An electron and two charges in a hard spheroid

Let r₁ and r₂ be the distances from z = −1 and z = 1 on the axis. An electron is kept to r₁ + r₂ < 10, with ψ = 0 on the boundary and H = −½∇² + 1/r₁ − 2/r₂, in effective atomic units. Enclose E, the lowest level with L_z = 2, in the 3D continuum.

Bounds are rounded outwards (lower ones down, upper ones up), as are the least and greatest ratios before they are added. Gaps come from the printed numbers.

Removing the wall and the repulsion gives E ≥ −2/9.

With ξ, η = (r₁ ± r₂)/2 and ψ = (x + iy)² f(ξ)g(η), 2r₁r₂(H − ε)ψ/ψ = α(ξ) + β(η), where
  αf = (1 − ξ²)f″ − 6ξf′ − (2εξ² + 2ξ)f,
  βg = (η² − 1)g″ + 6ηg′ + (2εη² − 6η)g.
For positive f and g that vanish at the wall, min α + min β ≥ 0 proves E ≥ ε, and max α + max β ≤ 0 proves E ≤ ε, since (H − ε)ψ/ψ then has one sign (Barta). Put ξ = 1 + 4t in f and η = 1 − 2t in g, with derivatives in t from now on. When a quotient's numerator and denominator are expanded in t^j(1 − t)^(n − j), it is a weighted mean of the ratios of their coefficients.

At ε = 0.3:
  αf = −(½t + t²)f″ − (1.5 + 6t)f′ − (2.6 + 12.8t + 9.6t²)f, and a finite α needs f″(1) = −5f′(1),
  f = (1 − t)(23 − 29t + 11t² − t³) = 23 − 52t + 40t² − 12t³ + t⁴,
  α = (18.2 + 11t − 118.2t² + 176.2t³ − 92.8t⁴ + 9.6t⁵)/(23 − 29t + 11t² − t³),
  with ratios 18.2/23 ≈ 0.791, 102/86 ≈ 1.186, 107.8/125 ≈ 0.862, 69.6/88 ≈ 0.791, 40/30 ≈ 1.333, 4/4 ≈ 1.000.
  βg = −(t − t²)g″ − (3 − 6t)g′ − (5.4 − 9.6t − 2.4t²)g,
  g = 20 − 31t + 19t² − 6t³ + t⁴,
  β = (−15 + 21.4t + 3.8t² − 27.6t³ + 18.6t⁴ − 4.8t⁵ + 2.4t⁶)/(20 − 31t + 19t² − 6t³ + t⁴),
  with ratios −15/20 ≈ −0.750, −68.6/89 ≈ −0.771, −114.2/164 ≈ −0.696, −98.4/160 ≈ −0.615, −52.4/87 ≈ −0.602, −18.2/25 ≈ −0.728, −1.2/3 ≈ −0.400.
Since 0.79 − 0.78 > 0, E ≥ 0.3.

At ε = 0.34:
  αf = −(½t + t²)f″ − (1.5 + 6t)f′ − (2.68 + 13.44t + 10.88t²)f,
  f = (1 − t)(10 − 9t − 2t² + 4t³ − t⁴) = 10 − 19t + 7t² + 6t³ − 5t⁴ + t⁵,
  α = (1.7 + 4.22t − 10.98t² + 1.58t³ + 20.68t⁴ − 30.08t⁵ + 10.88t⁶)/(10 − 9t − 2t² + 4t³ − t⁴),
  with ratios 1.7/10 ≈ 0.170, 14.42/51 ≈ 0.283, 35.62/103 ≈ 0.346, 33.86/106 ≈ 0.319, 27.24/59 ≈ 0.462, 3.4/17 ≈ 0.200, −2/2 ≈ −1.000.
  βg = −(t − t²)g″ − (3 − 6t)g′ − (5.32 − 9.28t − 2.72t²)g,
  g = 14 − 21t + 11t² − 2t³,
  β = (−11.48 + 27.64t − 31.32t² + 7.6t³ + 11.36t⁴ − 5.44t⁵)/(14 − 21t + 11t² − 2t³),
  with ratios −11.48/14 ≈ −0.820, −29.76/49 ≈ −0.607, −35.56/67 ≈ −0.531, −35.32/45 ≈ −0.785, −14.24/15 ≈ −0.949, −1.64/2 ≈ −0.820.
Since 0.47 − 0.53 < 0, E ≤ 0.34.

Polynomials fitted to flatten α and β do better, and are checked exactly. Numerical solutions guide the fits and each ε. The ranges are taken at ε ≈ E, and gaps are relative to the rise 0.538 above the free level for charge 2. Degrees 2 and 3 gave no enclosure.
degree | range of α | range of β | lower | upper | relative gap | seconds
4 | 0.15 | 0.0021 | 0.311 | 0.324 | 0.024 | 0.2
6 | 0.048 | 6.5e-6 | 0.3144 | 0.3177 | 0.0061 | 0.2
8 | 0.0050 | 2.4e-8 | 0.31611 | 0.31643 | 5.9e-4 | 0.2
11 | 1.8e-4 | 4.6e-13 | 0.316271 | 0.316283 | 2.2e-5 | 0.2
15 | 1.8e-6 | 7.0e-16 | 0.31627676 | 0.31627688 | 2.2e-7 | 0.2
α and β approach the separation constants 0.6956 and −0.6956 (uncertified).

Scaling the wall and both foci together:
focus's z | lower | upper
0.7 | 0.89658 | 0.89659
0.9 | 0.44254 | 0.44255
1 | 0.31627 | 0.31628
1.4 | 0.06897 | 0.06898